Ground-state phase diagram of the Ising model on the rectangular lattice

The infinite rectangular lattice consists of the integer points (x, y), with metric R² = x² + 2y². Each site has a spin σ = ±1, and H = Σ J σᵢσⱼ, counting each pair once, with couplings labelled by symmetry class.

class | R² | example | pairs per site
1 | 1 | (0,0) to (1,0) | 1
2 | 2 | (0,0) to (0,1) | 1
4 | 4 | (0,0) to (2,0) | 1
6 | 8 | (0,0) to (0,2) | 1

Bound the ground-state energy per site, E₀, for all real J₁, J₂, J₄ and J₆.

With spatial averages C = ⟨σᵢσⱼ⟩, the energy per site is E = J₁C₁ + J₂C₂ + J₄C₄ + J₆C₆. An inequality that holds in every state of a small cluster can be averaged over all the cluster's symmetry images. That makes it a linear constraint on these moments in any configuration, periodic or not. Below, a, b, c, … are the values on a cluster's sites, in order, and brackets give the classes of their pairs.

On the straight row a (0,0), b (1,0), c (2,0) [ab, bc in class 1; ac in 4], ⟨(a−b+c)²⟩ = 3 − 4C₁ + 2C₄ ≥ 1, as the sum is odd, so L₁ = 1 − 2C₁ + C₄ ≥ 0.
On the straight row a (0,0), b (0,1), c (0,2) [ab, bc in 2; ac in 6], (a−b+c)² ≥ 1 gives L₂ = 1 − 2C₂ + C₆ ≥ 0.
On the sites of L₂, (a+b+c)² ≥ 1 gives L₃ = 1 + 2C₂ + C₆ ≥ 0.
On the sites of L₁, (a+b+c)² ≥ 1 gives L₄ = 1 + 2C₁ + C₄ ≥ 0.

These, with the obvious 1 − C₄ ≥ 0 and 1 − C₆ ≥ 0, enclose a polytope with 9 vertices. As E is linear, its least value at a vertex bounds E₀ from below.

vertex | k with Lₖ = 0 | C₁ | C₂ | C₄ | C₆ | E
I | 1, 2 | 1 | 1 | 1 | 1 | J₁ + J₂ + J₄ + J₆
II | 1, 3 | 1 | −1 | 1 | 1 | J₁ − J₂ + J₄ + J₆
III | 2, 4 | −1 | 1 | 1 | 1 | J₂ + J₄ + J₆ − J₁
IV | 3, 4 | −1 | −1 | 1 | 1 | J₄ + J₆ − J₁ − J₂
V | 1, 2, 3 | 1 | 0 | 1 | −1 | J₁ + J₄ − J₆
VI | 1, 2, 4 | 0 | 1 | −1 | 1 | J₂ − J₄ + J₆
VII | 1, 2, 3, 4 | 0 | 0 | −1 | −1 | −J₄ − J₆
VIII | 1, 3, 4 | 0 | −1 | −1 | 1 | J₆ − J₂ − J₄
IX | 2, 3, 4 | −1 | 0 | 1 | −1 | J₄ − J₁ − J₆

Periodic structures realize these:
I: σ = +1 everywhere.
II: σ = −1 only where y ≡ 0 mod 2 (2-site cell).
III: σ = −1 only where x ≡ 0 mod 2 (2-site cell).
IV: σ = −1 only where x + y ≡ 0 mod 2 (2-site cell).
V: σ = −1 only where y ≡ 0, 1 mod 4 (4-site cell).
VI: σ = −1 only where x ≡ 0, 1 mod 4 (4-site cell).
VII: σ = −1 only where x − y ≡ 0, 1 mod 4 (4-site cell).
VIII: σ = −1 only where x + 2y ≡ 0, 1 mod 4 (4-site cell).
IX: σ = −1 only where 2x + y ≡ 0, 1 mod 4 (4-site cell).

As all 9 are realized, the bound is always exact. A realized vertex is a ground state wherever no adjacent vertex (in brackets) is lower, for example:
VII: J₁ + 2J₄ ≥ 0 (V), J₂ + 2J₆ ≥ 0 (VI), 2J₆ ≥ J₂ (VIII), 2J₄ ≥ J₁ (IX).
VIII: J₁ + 2J₄ ≥ 0 (II), 2J₄ ≥ J₁ (IV), J₂ ≥ 0 (VI), J₂ ≥ 2J₆ (VII).
IX: J₂ + 2J₆ ≥ 0 (III), 2J₆ ≥ J₂ (IV), J₁ ≥ 0 (V), J₁ ≥ 2J₄ (VII).

The last table starts from the box in which each moment has its own range, and admits the Lₖ by cluster size. It counts the region's vertices and those that a structure realizes. The searches whose results were kept took 0.5 s.

inequalities | vertices | realized | relative volume
none | 16 | 4 | 4.00
up to 3 sites | 9 | 9 | 1.00